Ground-state phase diagram of the 4-state Potts model on the hcp lattice

The infinite hcp lattice consists of the integer points (x, y, z) with x − y ≡ 0 mod 3 for even z and x − y ≡ 1 mod 3 for odd z, with metric R² = x² + xy + y² + 2z². Each site has one of 4 colours s, and H = Σ J δ(sᵢ, sⱼ), counting each pair once, with couplings labelled by symmetry class.

class | R² | example | pairs per site
1 | 3 | (0,0,0) to (1,1,0), Δz = 0 | 3
1′ | 3 | (0,0,0) to (1,0,1), Δz = ±1 | 3
2 | 6 | (0,0,0) to (0,2,1) | 3

Bound the ground-state energy per site, E₀, for all real J₁, J₁′ and J₂.

With spatial averages P = ⟨δ(sᵢ, sⱼ)⟩, the energy per site is E = 3J₁P₁ + 3J₁′P₁′ + 3J₂P₂. An inequality that holds in every state of a small cluster can be averaged over all the cluster's symmetry images. That makes it a linear constraint on these moments in any configuration, periodic or not. Below, a, b, c, … are the values on a cluster's sites, in order, and brackets give the classes of their pairs.

On the right triangle a (0,0,0), b (1,1,0), c (0,2,1) [ab in class 1; bc in 1′; ac in 2], weights 1, −1, 1 give ⟨Σ N²⟩ = 3 − 2P₁ − 2P₁′ + 2P₂ ≥ 1, or L₁ = 1 − P₁ − P₁′ + P₂ ≥ 0. Here N is the total weight of the sites of one colour, and 4 integers with a given sum have the least Σ N² when as equal as possible.
On the sites of L₁, weights −1, 1, 1 give ⟨Σ N²⟩ = 3 − 2P₁ + 2P₁′ − 2P₂ ≥ 1, or L₂ = 1 − P₁ + P₁′ − P₂ ≥ 0.
On the equilateral triangle a (0,0,0), b (1,1,0), c (1,0,1) [ab in 1; ac, bc in 1′], weights 1, 1, −1 give ⟨Σ N²⟩ = 3 + 2P₁ − 4P₁′ ≥ 1, or L₃ = 1 + P₁ − 2P₁′ ≥ 0.
On the regular tetrahedron a (2,−1,0), b (0,0,0), c (1,1,0), d (1,0,1) [ab, ac, bc in 1; ad, bd, cd in 1′], weights 1, 1, 1, −1 give ⟨Σ N²⟩ = 4 + 6P₁ − 6P₁′ ≥ 1+1, or L₄ = 1 + 3P₁ − 3P₁′ ≥ 0.
On a (0,0,0), b (1,1,0), c (−1,2,0), d (1,0,1), e (0,2,1) [ab, ac, bc, de in 1; ad, bd, be, ce in 1′; ae, cd in 2], weights 1, 1, 1, −1, −1 give ⟨Σ N²⟩ = 5 + 8P₁ − 8P₁′ − 4P₂ ≥ 1, or L₅ = 1 + 2P₁ − 2P₁′ − P₂ ≥ 0.
On the regular octahedron a (0,0,0), b (1,1,0), c (−1,2,0), d (1,0,1), e (−1,1,1), f (0,2,1) [ab, ac, bc, de, df, ef in 1; ad, ae, bd, bf, ce, cf in 1′; af, be, cd in 2], unit weights give ⟨Σ N²⟩ = 6 + 12P₁ + 12P₁′ + 6P₂ ≥ 4+4+1+1, or L₆ = −2 + 6P₁ + 6P₁′ + 3P₂ ≥ 0.

These, with the obvious P₁ ≥ 0, P₁′ ≥ 0 and P₂ ≥ 0, enclose a polytope with 9 vertices. As E is linear, its least value at a vertex bounds E₀ from below.

vertex | k with Lₖ = 0 | P₁ | P₁′ | P₂ | E
I | 1, 2, 3, 5 | 1 | 1 | 1 | 3J₁ + 3J₁′ + 3J₂
II | 1, 2 | 1 | 0 | 0 | 3J₁
III | 1, 3, 4 | 1/3 | 2/3 | 0 | J₁ + 2J₁′
IV | 6 | 1/3 | 0 | 0 | J₁
V | 4, 5 | 0 | 1/3 | 1/3 | J₁′ + J₂
VI | 3, 4, 5 | 1/3 | 2/3 | 1/3 | J₁ + 2J₁′ + J₂
VII | 4, 6 | 0 | 1/3 | 0 | J₁′
VIII | 2, 5 | 0 | 0 | 1 | 3J₂
IX | 6 | 0 | 0 | 2/3 | 2J₂

Periodic structures realize these:
I: colour 1 everywhere.
II: colour 1 where z ≡ 0 mod 2; otherwise colour 2 (2-site cell).
III: colour 1 where x + y + z ≡ 0 mod 2; otherwise colour 2 (4-site cell).
IV: colour 1 where 2x + 2y + z ≡ 1 mod 4; colour 2 for 3; colour 3 for 0; otherwise colour 4 (4-site cell).
V: colour 1 where 2x + 3z ≡ 0, 5 mod 6; colour 2 for 1, 4; otherwise colour 3 (6-site cell).
VI: colour 1 where y ≡ 0, 1 mod 4; otherwise colour 2 (8-site cell).
VII: colour 1 at (0,0,0), (1,0,1); colour 2 at (0,3,0), (1,3,1); colour 3 at (3,0,0), (0,2,1); otherwise colour 4, with periods (0,0,2), (2,2,0), (−2,4,0) (8-site cell).
VIII: colour 1 at (0,0,0), (0,2,1); colour 2 at (3,0,0), (1,0,1); colour 3 at (1,1,0), (1,3,1); otherwise colour 4, with periods (0,0,2), (2,2,0), (−2,4,0) (8-site cell).
IX: colour 1 where y + 2z ≡ 0 mod 4; colour 2 for 1; colour 3 for 2; otherwise colour 4 (8-site cell).

As all 9 are realized, the bound is always exact. A realized vertex is a ground state wherever no adjacent vertex (in brackets) is lower, for example:
III: 2J₁ + J₁′ + 3J₂ ≥ 0 (I), J₁ ≥ J₁′ (II), J₂ ≥ 0 (VI), J₁ + J₁′ ≤ 0 (VII).
IV: J₁ ≥ 0 (II), J₁′ ≥ J₁ (VII), 2J₂ ≥ J₁ (IX).
V: J₁ + J₁′ ≥ 0 (VI), J₂ ≤ 0 (VII), 2J₂ ≥ J₁′ (VIII).
VI: 2J₁ + J₁′ + 2J₂ ≥ 0 (I), J₂ ≤ 0 (III), J₁ + J₁′ ≤ 0 (V).
VII: J₁ + J₁′ ≥ 0 (III), J₁ ≥ J₁′ (IV), J₂ ≥ 0 (V), 2J₂ ≥ J₁′ (IX).
VIII: J₁ + J₁′ ≥ 0 (I), J₁ ≥ J₂ (II), J₁′ ≥ 2J₂ (V), J₂ ≤ 0 (IX).
IX: J₁ ≥ 2J₂ (IV), J₁′ ≥ 2J₂ (VII), J₂ ≥ 0 (VIII).

The last table starts from the box in which each moment has its own range, and admits the Lₖ by cluster size. It counts the region's vertices and those that a structure realizes. The searches whose results were kept took 0.03 s, with candidate clusters and inequalities already listed.

inequalities | vertices | realized | relative volume
none | 8 | 3 | 2.70
up to 3 sites | 7 | 4 | 1.28
up to 4 sites | 8 | 5 | 1.20
up to 5 sites | 8 | 7 | 1.03
up to 6 sites | 9 | 9 | 1.00